The order of the low levels of NB¹⁰⁺ at R = 0.5 bohr

Two electrons move in the continuum around fixed nuclei: N and B are a distance R apart, where R = 0.5. In atomic units Ĥ = h₁ + h₂ + 1/r₁₂, with h = −∇²/2 − 7/r_N − 5/r_B. Energies omit the nuclear repulsion, 35/0.5 = 70. The point group is C∞v, of whose rotations about the z axis only multiples of 45° are used to sort the states. Levels are numbered 1¹Σ⁺, 2¹Σ⁺, … in each sector. How much of their order can be proved?

Bounds are rounded outwards (lower ones down, upper ones up). Gaps come from the printed numbers.

The states of h below −3.43 are counted by the eigenvalues above 1 of its Birman–Schwinger kernel. Expanding that in 1300 Sturmians, with a bound on the rest, shows that eigenvalue number 31 is at most 0.964, so there are only 30: 10×σ + 6×π + 3×δ + φ. Gaussian orbitals |i⟩ approximate those, and 3×σ + 2×π more allow for correlation. Bounds on their residuals prove h ≥ Σ eᵢ|i⟩⟨i| − 3.43(1 − P), where P projects on all 37. These are the main ones used below, with their radius about the centre of charge, their mean inverse distance from each kind of centre (which shows where they sit) and their e:

orbital | √⟨r²⟩ | ⟨1/r_N⟩ | ⟨1/r_B⟩ | e
1σ | 0.302 | 6.56 | 2.45 | −35.177
2σ | 0.412 | 2.83 | 5.10 | −23.803
1π | 0.593 | 2.10 | 1.86 | −14.035
3σ | 0.817 | 1.94 | 1.33 | −11.805
5σ | 1.0 | 1.28 | 1.59 | −8.938

Without repulsion a configuration has its bare energy, the sum of its e. A state with an electron outside P is only known to lie above −35.177 − 3.43 = −38.607, a ceiling on every bound from these orbitals. Bazley's projection restores part of the repulsion: by Cauchy–Schwarz, 1/r₁₂ is at least the operator that is (Q r₁₂ Q)⁻¹ on a set Q of configurations and 0 elsewhere, so that replacement lowers every level. Here Q holds all 1369 products, and the true Ĥ in the same space gives upper bounds (18 s). Each gap is relative to the level's distance below the one-electron ion at −35.169.

level | leading configuration (uncertified) | its bare energy | lower | upper | gap
1¹Σ⁺ | (1σ)² 99% | −35.177 − 35.177 = −70.354 | −66.773 | −66.422 | 1.1%
1³Σ⁺ | 1σ 2σ over 99% | −35.177 − 23.803 = −58.980 | −57.071 | −57.025 | 0.21%
2¹Σ⁺ | 1σ 2σ 98% | −35.177 − 23.803 = −58.980 | −56.253 | −55.992 | 1.3%
1³Π | 1σ 1π over 99% | −35.177 − 14.035 = −49.212 | −47.442 | −47.386 | 0.46%
1¹Π | 1σ 1π 98% | −35.177 − 14.035 = −49.212 | −47.213 | −47.075 | 1.2%
2³Σ⁺ | 1σ 3σ 99% | −35.177 − 11.805 = −46.982 | −45.525 | −45.490 | 0.34%
3¹Σ⁺ | 1σ 3σ 97% | −35.177 − 11.805 = −46.982 | −45.338 | −45.238 | 0.99%
4¹Σ⁺ | (2σ)² 96% | −23.803 − 23.803 = −47.606 | −44.838 | −44.547 | 3.1%
3³Σ⁺ | 1σ 5σ 76% | −35.177 − 8.938 = −44.115 | −43.067 | −43.021 | 0.59%

The same calculation puts every other level at −42.961 or above, so exactly 4·1 + 1·2 + 3·3 + 1·6 = 21 states lie lower, counting each level's spin and spatial degeneracy. The proved order is 1¹Σ⁺ < 1³Σ⁺ < 2¹Σ⁺ < 1³Π < 1¹Π < 2³Σ⁺ < 3¹Σ⁺ < 4¹Σ⁺ < 3³Σ⁺. Repulsion puts 3¹Σ⁺ below 4¹Σ⁺, although 1σ 3σ starts 0.624 above (2σ)².

Separate Temple–Lehmann bounds with correlated Gaussians narrow 1¹Σ⁺ to [−66.4350464, −66.4349869], 1³Σ⁺ to [−57.027306, −57.027202] and 1³Π to [−47.39245, −47.39104].

Where one configuration makes up at least half of both a triplet and a singlet of the same symmetry, the best of these enclosures test Hund's rule. The means are those of the pure configuration in each spin:

configuration | levels | ⟨r₁₂⟩ | ⟨1/r₁₂⟩ | singlet − triplet | lower level
1σ 2σ | 1³Σ⁺, 2¹Σ⁺ | 0.578, 0.464 | 1.96, 3.01 | [0.774202, 1.035306] | triplet
1σ 1π | 1³Π, 1¹Π | 0.636, 0.582 | 1.86, 2.23 | [0.17804, 0.31745] | triplet
1σ 3σ | 2³Σ⁺, 3¹Σ⁺ | 0.775, 0.757 | 1.52, 1.83 | [0.152, 0.287] | triplet